Delsarte–Yudin and Cohn–Woo three-point bounds for 30 axes on ℝP⁹ with the Gaussian core exp(−5r²)

N = 30 undirected axes in ℝ¹⁰ act as classical particles. Two at an angle θ have the distance r = sin θ. The energy E sums exp(−5r²) over all 435 pairs, and E₀ is its minimum.

Bounds are rounded outwards (lower ones down, upper ones up). The percentages that pairs and triples leave or close come from the printed bounds.

With t = cos²θ, a pair has f(t) = exp(5t − 5). The zonal polynomials of ℝP⁹ are P₁ = (10t − 1)/9, P₂ = (56t² − 24t + 1)/33, P₃ = (1344t³ − 1120t² + 210t − 5)/429, P₄ = (8448t⁴ − 10752t³ + 4032t² − 448t + 7)/1287, … By the addition theorem, each structure factor S_k = 1 + (1/15) Σ_pairs P_k(t) is a sum of squares. For h = Σ c_k P_k,
E = 450 c₀ − 15 h(1) + Σ_pairs (f − h) + 15 Σ_(k≥1) c_k S_k,
so E₀ ≥ 450 c₀ − 15 h(1) if h ≤ f and c₁, c₂, … ≥ 0.

Where should h touch f? The uniform moments are ⟨t^j⟩ = 1/10, 1/40, … If S₁ to S_m vanished, a particle's 29 partners would have Σ t^j = 30⟨t^j⟩ − 1 = 2, −1/4, … up to j = m. Rule m, the Gauss or Radau quadrature for these sums, puts w partners at each root t of a polynomial. As f's derivatives are nonnegative, its Hermite interpolant there is an h ≤ f. Each has c_k ≥ 0, and proves E₀ ≥ 15 Σ w f. The last column is the rule's own 1 + Σ w P_(m+1)(t), which no real configuration can make negative. All entries are calculated from the unrounded t and w.
m | polynomial | t (w) | f(t) | lower bound | S_(m+1)
1 | 29t − 2 | 2/29 (29) | 0.009512 | 4.1378 | 0.66
At m = 2, the rule has a root outside (0, 1). Rule 1 has S₃ = 1.3, S₄ = 0.82, S₅ = 1.1, S₆ = 0.97, S₇ = 1.0, and nothing negative up to k = 12, so by duality those degrees add nothing.

The tangent at t = 0.07 is, to 6 decimals,
h = 0.009562 + 0.047808(t − 0.07)
= 0.006215 + 0.047808t
= 0.010996 + 0.043027 P₁.
Here f − h = (t − 0.07)² f⁽²⁾(ξ)/2 ≥ 0, h(1) = 0.054023 and E₀ ≥ 4.137.

Rule 1 needs equiangular axes with Σ_z (x·z)(z·y) = 3 x·y. Among the 28 triangles on a pair, positive minus negative products of cosines would number 1/√t = 3.8079, so 15.904 would be positive, which isn't an integer. About one particle, each of its partners would see others at azimuthal cosines 0.208 (×15.904), −0.356 (×12.096), so (from the unrounded values) their structure factors on S⁸ would start 0, 0, 0.82, 0.62, 1.31, 1.32.

For three distinct particles x, y, z let u = x·y, v = x·z, p = y·z − uv and q = (1 − u²)(1 − v²). The zonal polynomials of the azimuths about x become Q₀ = 1, Q₁ = p, Q₂ = (9p² − q)/8, Q₃ = (11p³ − 3pq)/8, Q₄ = (143p⁴ − 66p²q + 3q²)/80, Q₅ = (39p⁵ − 26p³q + 3pq²)/16, … Averaged over triples, for i, j of the parity of k, M_k[i, j] = 28⟨u^i v^j Q_k⟩ + ⟨u^(i+j) (1 − u²)^k⟩ is positive semidefinite, by the same addition theorem, and the Gram determinant requires q ≥ p². A semidefinite program adds this up to total degree D, and interval arithmetic verifies its bound (D = 20 lost precision and is left out).
D | moments | nearest shells t (w) with w > 0.06, uncertified | lower bound | seconds
8 | 14 | 0.07 (29) | no gain | 0.4
12 | 33 | 0.07 (29) | no gain | 0.7
16 | 63 | 0.07 (29) | no gain | 2.6

The best of 1000 numerical descents has, numerically, 13 kinds of site, with t from 0.018 to 0.156. Its verified energy gives 4.1378 ≤ E₀ ≤ 4.1677. Random positions average 6.419, so the correlation energy (the amount that the upper bound saves) is 2.251. Pairs alone leave 1.3% of the correlation energy. Triples close 0% of that at D = 8, 0% at D = 12 and 0% at D = 16, leaving 1.3%.